Lower bounds from smaller clusters, for an exciton on a neutral donor with hole mass 3 and electron masses 1.5 and 1 in a plane

Four point charges move in a continuous plane, with H = Σ pᵢ²/2mᵢ + Σᵢ<ⱼ qᵢqⱼ/rᵢⱼ and ħ = 1. Particles 1 to 4 have charges +1, +1, −1, −1 and masses ∞, 3, 1.5, 1. E is the bottom of the spectrum. Labels such as 13 name groups of particles. Bound E by splitting H.

Bounds are rounded outwards (lower ones down, upper ones up). Gaps, and percentages of them, come from the printed numbers.

If H is split into pieces, E is at least the sum of their ground energies. An attraction −g/r with kinetic energy νk²/2, where the momentum k is conjugate to the separation, has the ground energy −2g²/ν. An isolated pair has ν = 1/mᵢ + 1/mⱼ:
attracting pairs | g | ν | energy alone
13 | 1 | 2/3 | −3
14 | 1 | 1 | −2
23 | 1 | 1 | −2
24 | 1 | 4/3 | −1.5

Drop the repulsions (12, 34) and divide each particle's kinetic energy equally among its attractions. Rounded down, the pairs get ν₁₃ = 1/3; ν₁₄ = ν₂₃ = 0.5; ν₂₄ = 2/3, so E ≥ −2[1/(1/3) + 2 × 1/0.5 + 1/(2/3)] = −17.000. Better, particle 2 gives all to 23; 3 gives 0.75 to 13 and 0.25 to 23; 4 gives 0.5 to 14 and 0.5 to 24. Then ν₁₃ = ν₁₄ = ν₂₃ = ν₂₄ = 0.5, and E ≥ −2[4 × 1/0.5] = −16.000.

Any combination Σcₙpₙ with cⱼ − cᵢ = 1 (and c₁ = 0) is conjugate to the separation of i and j. A semidefinite program picks
k₁₃ = 0.259p₂ + p₃ + 0.087p₄, ν₁₃ = 0.515
k₁₄ = 0.176p₂ + 0.051p₃ + p₄, ν₁₄ = 0.671
k₂₃ = −0.527p₂ + 0.473p₃ − 0.135p₄, ν₂₃ = 0.645
k₂₄ = −0.36p₂ − 0.078p₃ + 0.64p₄, ν₂₄ = 0.761
To three decimals, Σνk² is 0.333p₂² + 0.666p₃² + 0.998p₄² + 0.001p₂·p₄, and twice the kinetic energy is 0.333p₂² + 0.667p₃² + p₄². Unrounded, the latter minus the former is positive semidefinite. So E ≥ −2[1/0.515 + 1/0.671 + 1/0.645 + 1/0.761] ≥ −12.594.

A triple can also keep part of a repulsion. Each takes a positive part of the kinetic form, which fixes its three ν (rounded here, with their shares of the isolated values; the rest of each is spent in triples that lack that pair). Its energy is at least inf (hφ)/φ for its Hamiltonian h and any φ > 0 (Barta). Here log φ is a polynomial of 255 terms in compactified distances, and Bernstein expansions verify the infimum. With optimized shares:
134: potential −0.46/r₁₃ − 0.56/r₁₄ + 0.61/r₃₄, with ν₁₃ = 0.2603 (39%), ν₁₄ = 0.3762 (38%), ν₃₄ = 0.4228 (25%). Its pair 14 alone would have −1.667, and the triple is above −1.6930.
234: potential −0.28/r₂₃ − 0.43/r₂₄ + 0.39/r₃₄, with ν₂₃ = 0.2258 (23%), ν₂₄ = 0.4143 (31%), ν₃₄ = 0.0897 (5.4%). Its pair 24 alone would have −0.8926, and the triple is above −0.9057.
123: potential −0.54/r₁₃ − 0.72/r₂₃ + 0.64/r₁₂, with ν₁₃ = 0.3895 (58%), ν₂₃ = 0.6442 (64%), ν₁₂ = 0.0746 (22%). Its pair 23 alone would have −1.609, and the triple is above −1.9583.
124: potential −0.44/r₁₄ − 0.57/r₂₄ + 0.36/r₁₂, with ν₁₄ = 0.5249 (52%), ν₂₄ = 0.7021 (53%), ν₁₂ = 0.0398 (12%). Its pair 24 alone would have −0.9255, and the triple is above −1.4046, by a smaller φ of 71 terms.
So E ≥ −1.6930 − 0.9057 − 1.9583 − 1.4046 ≥ −5.962.

From above, 200 correlated Gaussians give E ≤ −4.871, in ball arithmetic. Relative to that energy:
pieces | E ≥ | gap | seconds
pairs, equal shares | −17.000 | 249% | –
pairs, tuned shares | −16.000 | 228% | –
pairs, mixed momenta | −12.594 | 159% | 0.05
triples | −5.962 | 22% | 260
Thus −5.962 ≤ E ≤ −4.871, from the row for triples. Triples close 86% of the gap that pairs leave.

The rest is uncertified. The triples' own trial energies add up to −5.780, so up to about 17% of their gap comes from bounding them, and the rest from the splitting. With the repulsions dropped, the best triples would give about −11.8. In the Gaussian state the repulsion is 1.98 (12) and 1.90 (34), or 50% of the pairs' gap of 7.723. Each triple's mean in that state exceeds its bound. The last column is the loss, relative to |E|, of the best splitting without that triple and its copies.
triple | mean | excess, over all copies | loss without it
134 | −1.3647 | 0.3283 | 14%
234 | −0.5903 | 0.3154 | 9.2%
123 | −1.7828 | 0.1755 | 29%
124 | −1.1338 | 0.2708 | 9.7%

The relaxations' optimal ⟨1/r⟩, beside the Gaussian state's:
pairs | coupling | pairs' optimum | triples' optimum | Gaussians
12 | +1 | dropped | 1.8 | 1.98
13 | −1 | 7.77 | 4.8 | 5.08
14 | −1 | 5.96 | 3.4 | 2.88
23 | −1 | 6.20 | 3.4 | 2.87
24 | −1 | 5.26 | 3.1 | 2.78
34 | +1 | dropped | 1.3 | 1.90